The Neumann gap of a polyomino of 23 squares

· · A · · · ·
B C D · E F ·
· G H I J · ·
K L M N O P Q
· · R S · · ·
T U V W · · ·

With ∂ψ/∂n = 0 on the boundary of these 23 unit squares, the continuum −∇² has λ₁ = 0. Bound λ₂. Refine the bounds with high-order elements.

Bounds are rounded outwards (lower ones down, upper ones up). Widths come from the printed bounds.

Let m be the mean of ψ on a square. Over adjacent pairs, Σ(m − m′)² ≤ ∫|∇ψ|², and the variance within the squares is at most ∫|∇ψ|²/π². Adding the variances between and within them gives 1/λ₂ ≤ 1/a + 1/π², where a is the gap of the squares' graph Laplacian.

Dropping CG, GL, IN, JO, RS and VW leaves a tree. Join every pair of squares by its path. By Cauchy–Schwarz, 23/a is at most the largest total length of the paths through one link.

link | smaller side | sizes | each side's summed distances to it | total length
HM | ABCDEFGHIJ | 10, 13 | 19, 28 | 10×13 + 13×19 + 10×28 = 657
MN | NOPQSW | 6, 17 | 9, 42 | 6×17 + 17×9 + 6×42 = 507
HI | EFIJ | 4, 19 | 6, 50 | 4×19 + 19×6 + 4×50 = 390
MR | RTUV | 4, 19 | 6, 47 | 4×19 + 19×6 + 4×47 = 378
DH | ABCD | 4, 19 | 4, 52 | 4×19 + 19×4 + 4×52 = 360
IJ | EFJ | 3, 20 | 3, 69 | 3×20 + 20×3 + 3×69 = 327
RV | TUV | 3, 20 | 3, 66 | 3×20 + 20×3 + 3×66 = 318
NO | OPQ | 3, 20 | 3, 62 | 3×20 + 20×3 + 3×62 = 306
EJ | EF | 2, 21 | 1, 89 | 2×21 + 21×1 + 2×89 = 241
UV | TU | 2, 21 | 1, 86 | 2×21 + 21×1 + 2×86 = 235
OP | PQ | 2, 21 | 1, 82 | 2×21 + 21×1 + 2×82 = 227
CD | BC | 2, 21 | 1, 72 | 2×21 + 21×1 + 2×72 = 207
NS | SW | 2, 21 | 1, 65 | 2×21 + 21×1 + 2×65 = 193
LM | KL | 2, 21 | 1, 54 | 2×21 + 21×1 + 2×54 = 171
EF | F | 1, 22 | 0, 110 | 22 + 110 = 132
TU | T | 1, 22 | 0, 107 | 22 + 107 = 129
PQ | Q | 1, 22 | 0, 103 | 22 + 103 = 125
BC | B | 1, 22 | 0, 93 | 22 + 93 = 115
SW | W | 1, 22 | 0, 86 | 22 + 86 = 108
KL | K | 1, 22 | 0, 75 | 22 + 75 = 97
AD | A | 1, 22 | 0, 74 | 22 + 74 = 96
GH | G | 1, 22 | 0, 59 | 22 + 59 = 81

So a ≥ 23/657 and λ₂ ≥ 0.0348. The full Laplacian has the diagonal (1, 1, 3, 3, 2, 1, 3, 4, 3, 3, 1, 3, 4, 4, 3, 2, 1, 3, 3, 1, 2, 3, 2). With 0.157 taken off it, the pivots are 0.843, 0.843, 1.66, 1.05, 1.84, 0.300, 1.89, 1.59, 2.21, 0.868, 0.843, 0.505, −3.13, 5.20, 1.99, 1.34, 0.097, 2.46, 2.42, 0.843, 0.657, 0.880, 0.0097. Only M's is negative, so a > 0.157 and λ₂ ≥ 0.154. From above, try a bilinear ψ with these corner values:

 ·  · −4 −4  ·  ·  ·  ·
−4 −4 −4 −4 −6 −7 −7  ·
−4 −3 −3 −3 −5 −6 −7  ·
−1 −1 −1 −1 −3 −5 −7 −8
−1 −1  2  3  0 −5 −7 −8
18 16 10  7  6  ·  ·  ·
18 16 12  9  8  ·  ·  ·

Summed from A to W, ∫|∇ψ|² = (0 + 4 + 6 + 6 + 12 + 4 + 24 + 24 + 48 + 28 + 0 + 36 + 76 + 112 + 96 + 24 + 6 + 238 + 178 + 24 + 160 + 78 + 30)/6 = 607/3, ∫ψ² = (576 + 508 + 444 + 444 + 1302 + 1642 + 156 + 156 + 348 + 826 + 36 + 18 + 58 + 58 + 426 + 1308 + 2028 + 1204 + 664 + 10416 + 6640 + 3288 + 2040)/36 = 17293/18 and ∫ψ = 1/4. Without its mean, ψ gives λ₂ ≤ 0.211. On triangles of diameter h, Crouzeix–Raviart elements with Liu's correction, and conforming linear ones, give these lower and upper bounds:

h | edges | lower | upper | width/upper | time
1 | 156 | 0.172 | 0.211 | 18% | 10 ms
1/2 | 588 | 0.181 | 0.197 | 8.1% | 30 ms
1/4 | 2280 | 0.1860 | 0.1920 | 3.1% | 50 ms
1/8 | 8976 | 0.1877 | 0.1901 | 1.3% | 0.4 s (also bounding λ₃ to λ₆)

The finest mesh also proves λ₄ ≥ ρ = 0.379. With λ₃ close by, Lehmann–Goerisch treats the lowest three trial states together. For the one in question, u, of energy Λ, the error is measured by η² = ∫|σ − ∇u|², where div σ = −Λu and σ·n = 0 on the walls.

degree | triangles | η² | lower | upper Λ | width/upper | time
2 | 92 | 0.0045 | 0.1833 | 0.1920 | 4.5% | 20 ms
3 | 332, graded | 5.9×10⁻⁵ | 0.18876 | 0.18888 | 0.064% | 60 ms
4 | 572, graded | 1.6×10⁻⁶ | 0.1888331 | 0.1888364 | 0.0017% | 0.2 s